Proving the ground-state spin of a linear trimer of face-sharing t₂g ions with five electrons as the hopping varies

The cluster has nine orbitals and five electrons, with model parameters in eV:
- ions A and C: orbitals a, e and e′ at ε = 0; U = 2, J = 0.3
- ion B: orbitals a, e and e′ at ε = −1; U = 2, J = 0.3
Each atom has Σ εᵢnᵢ + U Σ nᵢ↑nᵢ↓, plus Kanamori's (U − 5J/2)nᵢnⱼ − 2J Sᵢ·Sⱼ + J(c†ᵢ↑c†ᵢ↓cⱼ↓cⱼ↑ + h.c.) for each pair of its orbitals. The hopping −t Σσ (c†ᵢσ cⱼσ + h.c.) has t = 1 for A(a)–B(a) and B(a)–C(a); t = −0.25 for A(e)–B(e), A(e′)–B(e′), B(e)–C(e) and B(e′)–C(e′).

Let H(λ) be this Hamiltonian with every hopping multiplied by λ. E(S) is the finite model's lowest energy with five electrons and total spin S. Which spin is lowest at each point of 0.2 ≤ λ ≤ 0.8?

Lower bounds are rounded down (after a tiny safety margin that can shift even round values), intervals where the spin is proved are rounded inwards, and those that contain a crossing outwards. Percentages come from the printed intervals.

Values on a grid prove nothing in between, but each E is a minimum of functions linear in λ, and so is concave. It therefore lies above the chord through any two lower bounds, between their points, and below the straight line ⟨H(λ)⟩ of any one trial state, whose slope is that state's hopping energy per unit λ. The lower bounds below come from verified Cholesky factorizations (the numbers of multiplets are 1890 for S = 1/2, 1008 for S = 3/2 and 126 for S = 5/2; 13 s in all), and the lines from the lowest state at each point, rounded upwards.

λ | E(1/2) ≥ | line above E(1/2) | E(3/2) ≥ | line above E(3/2) | E(5/2) ≥ | line above E(5/2)
0.2 | −0.0001 | 0.3506 − 1.7529λ | −0.0297 | 0.3087 − 1.6916λ | −0.0551 | 0.2494 − 1.5221λ
0.28 | −0.1572 | 0.447 − 2.1574λ | −0.1779 | 0.3855 − 2.0117λ | −0.1786 | 0.2592 − 1.563λ
0.3 | −0.2012 | 0.4714 − 2.2417λ | −0.2189 | 0.408 − 2.0893λ | −0.2099 | 0.2618 − 1.572λ
0.4 | −0.4433 | 0.5882 − 2.5785λ | −0.4457 | 0.5277 − 2.4333λ | −0.3692 | 0.2763 − 1.6136λ
0.42 | −0.4954 | 0.61 − 2.6318λ | −0.4950 | 0.5513 − 2.4909λ | −0.4016 | 0.2796 − 1.6215λ
0.44 | −0.5486 | 0.6313 − 2.6812λ | −0.5454 | 0.5744 − 2.5446λ | −0.4341 | 0.2829 − 1.6293λ
0.5 | −0.7135 | 0.6916 − 2.81λ | −0.7024 | 0.6397 − 2.6839λ | −0.5325 | 0.2936 − 1.6519λ
0.62 | −1.0629 | 0.7988 − 3.0025λ | −1.0373 | 0.7507 − 2.8836λ | −0.7334 | 0.3175 − 1.6948λ
0.8 | −1.6219 | 0.9339 − 3.1946λ | −1.5742 | 0.8774 − 3.0643λ | −1.0438 | 0.3587 − 1.753λ

The lines above E(1/2) from λ = 0.62 and 0.8 meet at λ ≈ 0.70328, at a height of −1.3128. The nearest rival chord, under E(3/2), is at −1.2857 there and clears both ends too, so S = 1/2 on that whole interval. Between λ = 0.2 and 0.28, the chord under E(3/2) minus the line 0.2494 − 1.5221λ above E(5/2) goes from 0.02532 to −0.001112, which gives S = 5/2 from 0.2 up to 0.276. Between λ = 0.4 and 0.3, the chord under E(5/2) minus the line 0.5277 − 2.4333λ above E(3/2) goes from 0.07642 to −0.00761, which gives S = 3/2 from 0.4 down to 0.310. The points were chosen one at a time, each near the middle of a long stretch that was still open. Using every interval's chords and the lines from its two ends, they decide this much:

point added | proved | share of the range left open
0.2 and 0.8 | S = 5/2 on (0.2, 0.224); S = 1/2 on (0.724, 0.8) | 83%
0.5 | S = 5/2 on (0.2, 0.235); S = 1/2 on (0.481, 0.614) and (0.636, 0.8) | 45%
0.4 | S = 5/2 on (0.2, 0.245); S = 3/2 on (0.39, 0.408); S = 1/2 on (0.455, 0.614) and (0.636, 0.8) | 36%
0.3 | S = 5/2 on (0.2, 0.271); S = 3/2 on (0.284, 0.408); S = 1/2 on (0.455, 0.614) and (0.636, 0.8) | 14%
0.44 | S = 5/2 on (0.2, 0.271); S = 3/2 on (0.284, 0.411); S = 1/2 on (0.424, 0.614) and (0.636, 0.8) | 8.0%
0.62 | S = 5/2 on (0.2, 0.271); S = 3/2 on (0.284, 0.411); S = 1/2 on (0.424, 0.8) | 4.3%
0.42 | S = 5/2 on (0.2, 0.271); S = 3/2 on (0.284, 0.415); S = 1/2 on (0.418, 0.8) | 2.7%
0.28 | S = 5/2 on (0.2, 0.2811); S = 3/2 on (0.2819, 0.4154); S = 1/2 on (0.4179, 0.8) | 0.55%

The sextet and the quartet cross somewhere in 0.2811 ≤ λ ≤ 0.2819. At λ = 0.28 their lines' slopes are −1.563 and −2.0117, so raising λ favours the quartet. The quartet and the doublet cross somewhere in 0.4154 ≤ λ ≤ 0.4179. At λ = 0.42 their lines' slopes are −2.4909 and −2.6318, so raising λ favours the doublet.